Cluster expansion of a lattice gas on the ABC-stacked triangular lattice: how to share the energy among clusters

The infinite ABC-stacked triangular lattice consists of the integer points (x, y, z) with x − y ≡ z mod 3, with metric R² = x² + xy + y² + 4z². Each site has an occupation n = 0 or 1, and H = Σ V nᵢnⱼ + Σ W nᵢnⱼnₖ − Σ μ nᵢ, counting each pair once, with couplings labelled by symmetry class. W₁ acts on every image of the equilateral triangle (2,−1,0), (0,0,0), (1,1,0) (2 per site). W₂ acts on every image of the triangle (0,0,0), (1,1,0), (1,0,1) (6 per site).

class | R² | example | pairs per site
1 | 3 | (0,0,0) to (1,1,0) | 3
2 | 5 | (0,0,0) to (1,0,1) | 3
4 | 9 | (0,0,0) to (3,0,0) | 3

Bound the ground-state energy per site, E₀, for (V₁, V₂, V₄, W₁, W₂, μ) = (6, 4, −3, −2, −1, 14), (3, 1, 1, 1, 1, 26) and (2, −1, −1, 1, 1, 24).

With spatial averages θ = ⟨n⟩, P = ⟨nᵢnⱼ⟩ and T = ⟨nᵢnⱼnₖ⟩, the energy per site is E = 3V₁P₁ + 3V₂P₂ + 3V₄P₄ + 2W₁T₁ + 6W₂T₂ − μθ. If a cluster's energy ε averages to E over its symmetry images, then E₀ ≥ min ε. Equal shares divide each coefficient by the number of such terms in the cluster. Optimized shares, from a linear program, move weight between terms that are congruent under the lattice's symmetries. Consistent marginals also allow differences of congruent products that are not in H, which average to zero too. Every bound is checked exactly on all states. The clusters need not be nested, and a site's letter also stands for its value.

sites | cluster | terms in θ, P₁, P₂, P₄, T₁, T₂ | states up to symmetry
6 | a (2,0,−1), b (2,−1,0), c (0,0,0), d (3,0,0), e (1,1,0), f (1,0,1) | 6, 5, 6, 1, 2, 6 | 30
7 | a (0,0,0), b (1,1,0), c (−1,2,0), d (0,3,0), e (1,0,1), f (−1,1,1), g (0,2,1) | 7, 8, 7, 1, 3, 8 | 80
10 | a (2,−1,0), b (0,0,0), c (3,0,0), d (1,1,0), e (−1,2,0), f (2,2,0), g (0,3,0), k (1,0,1), l (2,1,1), m (0,2,1) | 10, 15, 9, 6, 7, 12 | 208
13 | a (2,0,−1), b (0,1,−1), c (1,2,−1), d (2,−1,0), e (0,0,0), f (3,0,0), g (1,1,0), k (−1,2,0), l (2,2,0), m (0,3,0), o (1,0,1), p (2,1,1), r (0,2,1) | 13, 18, 18, 6, 8, 24 | 828

The 6-site cluster can be checked by hand. The table below lists its states up to symmetry, with their sums of the terms in θ, P₁, P₂, P₄, T₁, T₂, and their energies.
For (6, 4, −3, −2, −1, 14), equal shares for (θ, P₁, P₂, P₄, T₁, T₂) are (−7/3, 18/5, 2, −9, −2, −1), which gives ε₁ ≥ −43/3. Adding (5/24)(a + f) − (91/24)(b + e) + (43/12)(c + d) − (1/16)(ab + ae + bf + ef) + (1/8)(ad + cf) − (43/80)(bc + bd + ce + de) + (43/20)be, which averages to 0, gives ε₁′ ≥ −13/2.
For (3, 1, 1, 1, 1, 26), equal shares are (−13/3, 9/5, 1/2, 3, 1, 1), which gives ε₂ ≥ −40/3. Adding (7/3)(a + f) − (29/21)(b + e) − (20/21)(c + d) + (9/70)(bc + bd + ce + de) − (18/35)be, which averages to 0, gives ε₂′ ≥ −74/7.
For (2, −1, −1, 1, 1, 24), equal shares are (−4, 6/5, −1/2, −3, 1, 1), which gives ε₃ ≥ −103/5. Adding (23/8)(a + f) − (23/8)(b + e) − (39/80)(ab + ae + bf + ef) + (39/40)(ad + cf), which averages to 0, gives ε₃′ ≥ −67/4.

abcdef | sums of its terms | 15ε₁ | 16ε₁′ | 30ε₂ | 14ε₂′ | 10ε₃ | 80ε₃′
000000 | 0, 0, 0, 0, 0, 0 | 0 | 0 | 0 | 0 | 0 | 0
000001 | 1, 0, 0, 0, 0, 0 | −35 | −34 | −130 | −28 | −40 | −90
000010 | 1, 0, 0, 0, 0, 0 | −35 | −98 | −130 | −80 | −40 | −550
000011 | 2, 0, 1, 0, 0, 0 | −40 | −101 | −245 | −101 | −85 | −719
000100 | 1, 0, 0, 0, 0, 0 | −35 | 20 | −130 | −74 | −40 | −320
000101 | 2, 0, 0, 0, 0, 0 | −70 | −14 | −260 | −102 | −80 | −410
000110 | 2, 1, 0, 0, 0, 0 | −16 | −29 | −206 | −127 | −68 | −774
000111 | 3, 1, 1, 0, 0, 0 | −21 | −32 | −321 | −148 | −113 | −943
001001 | 2, 0, 1, 0, 0, 0 | −40 | 20 | −245 | −95 | −85 | −372
001011 | 3, 1, 2, 0, 0, 1 | −6 | −14 | −276 | −127 | −108 | −825
001100 | 2, 0, 0, 1, 0, 0 | −205 | −104 | −170 | −106 | −110 | −880
001101 | 3, 0, 1, 1, 0, 0 | −210 | −104 | −285 | −127 | −155 | −932
001110 | 3, 2, 0, 1, 0, 0 | −132 | −104 | −192 | −132 | −126 | −1238
001111 | 4, 2, 2, 1, 0, 1 | −122 | −89 | −262 | −132 | −166 | −1289
010010 | 2, 1, 0, 0, 0, 0 | −16 | −104 | −206 | −142 | −68 | −1004
010011 | 3, 1, 2, 0, 0, 1 | −6 | −92 | −276 | −142 | −108 | −1172
010110 | 3, 3, 0, 0, 1, 0 | 27 | −18 | −198 | −148 | −74 | −1052
010111 | 4, 3, 2, 0, 1, 1 | 37 | −6 | −268 | −148 | −114 | −1220
011011 | 4, 3, 3, 0, 1, 3 | 37 | −4 | −193 | −113 | −99 | −1022
011110 | 4, 5, 0, 1, 2, 0 | −65 | −76 | −100 | −112 | −110 | −1340
011111 | 5, 5, 3, 1, 2, 3 | −55 | −62 | −95 | −77 | −135 | −1310
100001 | 2, 0, 0, 0, 0, 0 | −70 | −68 | −260 | −56 | −80 | −180
100011 | 3, 0, 2, 0, 0, 0 | −45 | −104 | −360 | −122 | −130 | −888
100101 | 3, 0, 1, 0, 0, 0 | −75 | −14 | −375 | −123 | −125 | −462
100111 | 4, 1, 3, 0, 0, 1 | −11 | −17 | −391 | −148 | −153 | −994
101101 | 4, 0, 2, 1, 0, 0 | −215 | −104 | −400 | −148 | −200 | −984
101111 | 5, 2, 4, 1, 0, 2 | −112 | −74 | −332 | −132 | −206 | −1340
110011 | 4, 1, 4, 0, 0, 2 | 4 | −80 | −346 | −142 | −148 | −1340
110111 | 5, 3, 5, 0, 1, 4 | 47 | 8 | −263 | −113 | −139 | −1190
111111 | 6, 5, 6, 1, 2, 6 | −45 | −48 | −90 | −42 | −160 | −1280

For (6, 4, −3, −2, −1, 14), take particles only where y ≡ 0 mod 3 (3-site cell, space group C2/m). Its moments (θ, P₁, P₂, P₄, T₁, T₂) are (1/3, 0, 1/9, 1/3, 0, 0), so E₀ ≤ −19/3. The table gives a lowest state of each cluster under equal shares, and its lower bounds. Gaps, in brackets, are relative to the ordering energy (a uniformly random configuration’s energy minus this one’s), −3 + 19/3 = 10/3. An entry “same” repeats the bound to its left.

sites | lowest state | equal | optimized | marginals
6 | 101101 | −43/3 (240%) | −13/2 (5.0%) | same
7 | 1001001 | −93/7 (209%) | −13/2 (5.0%) | −19/3
10 | 1110111000 | −51/5 (116%) | −19/3 | same
13 | 0001110111000 | −123/13 (94%) | −19/3 | same

So E₀ = −19/3. On 6 sites equal shares pick 101101, which, averaged over the cluster's symmetries, gives ⟨b⟩ = 0 but ⟨a⟩ = 1, although these are congruent. On 7 sites optimized shares still allow 0010101 (1/3), 0110110 (1/6), 1001001 (1/6) and 1011100 (1/3), which give ⟨ag⟩ = 1/6 but ⟨bf⟩ = 1/2.

For (3, 1, 1, 1, 1, 26), take particles only where y ≡ 0 mod 2 (2-site cell, space group P2/m). Its moments are (1/2, 1/6, 1/6, 1/6, 0, 0), so E₀ ≤ −21/2. Gaps, in brackets, are relative to the ordering energy, −33/4 + 21/2 = 9/4.

sites | lowest state | equal | optimized | marginals
6 | 101101 | −40/3 (126%) | −74/7 (3.2%) | same
7 | 0111110 | −527/42 (91%) | −74/7 (3.2%) | −21/2
10 | 0110110101 | −182/15 (73%) | −21/2 | same
13 | 1110110110111 | −38/3 (96%) | −21/2 | same

So E₀ = −21/2.

For (2, −1, −1, 1, 1, 24), take vacancies only where 2x + z ≡ 0 mod 6 (6-site cell, space group C2/m). Its moments are (5/6, 2/3, 2/3, 5/6, 1/2, 1/2), so E₀ ≤ −33/2. Gaps, in brackets, are relative to the ordering energy, −11 + 33/2 = 11/2.

sites | lowest state | equal | optimized | marginals
6 | 101111 | −103/5 (75%) | −67/4 (4.5%) | same
7 | 1011101 | −129/7 (35%) | −67/4 (4.5%) | −33/2
10 | 1110111111 | −297/14 (86%) | −33/2 | same
13 | 1111110111111 | −275/13 (85%) | −33/2 | same

So E₀ = −33/2. On 7 sites optimized shares still allow 0110111 (1/4), 1011101 (1/2) and 1111110 (1/4), which give ⟨abg⟩ = 1/4 but ⟨bfg⟩ = 1/2.

The linear programs for the two largest clusters took 0.1 s on 10 sites and 0.3 s on 13 sites.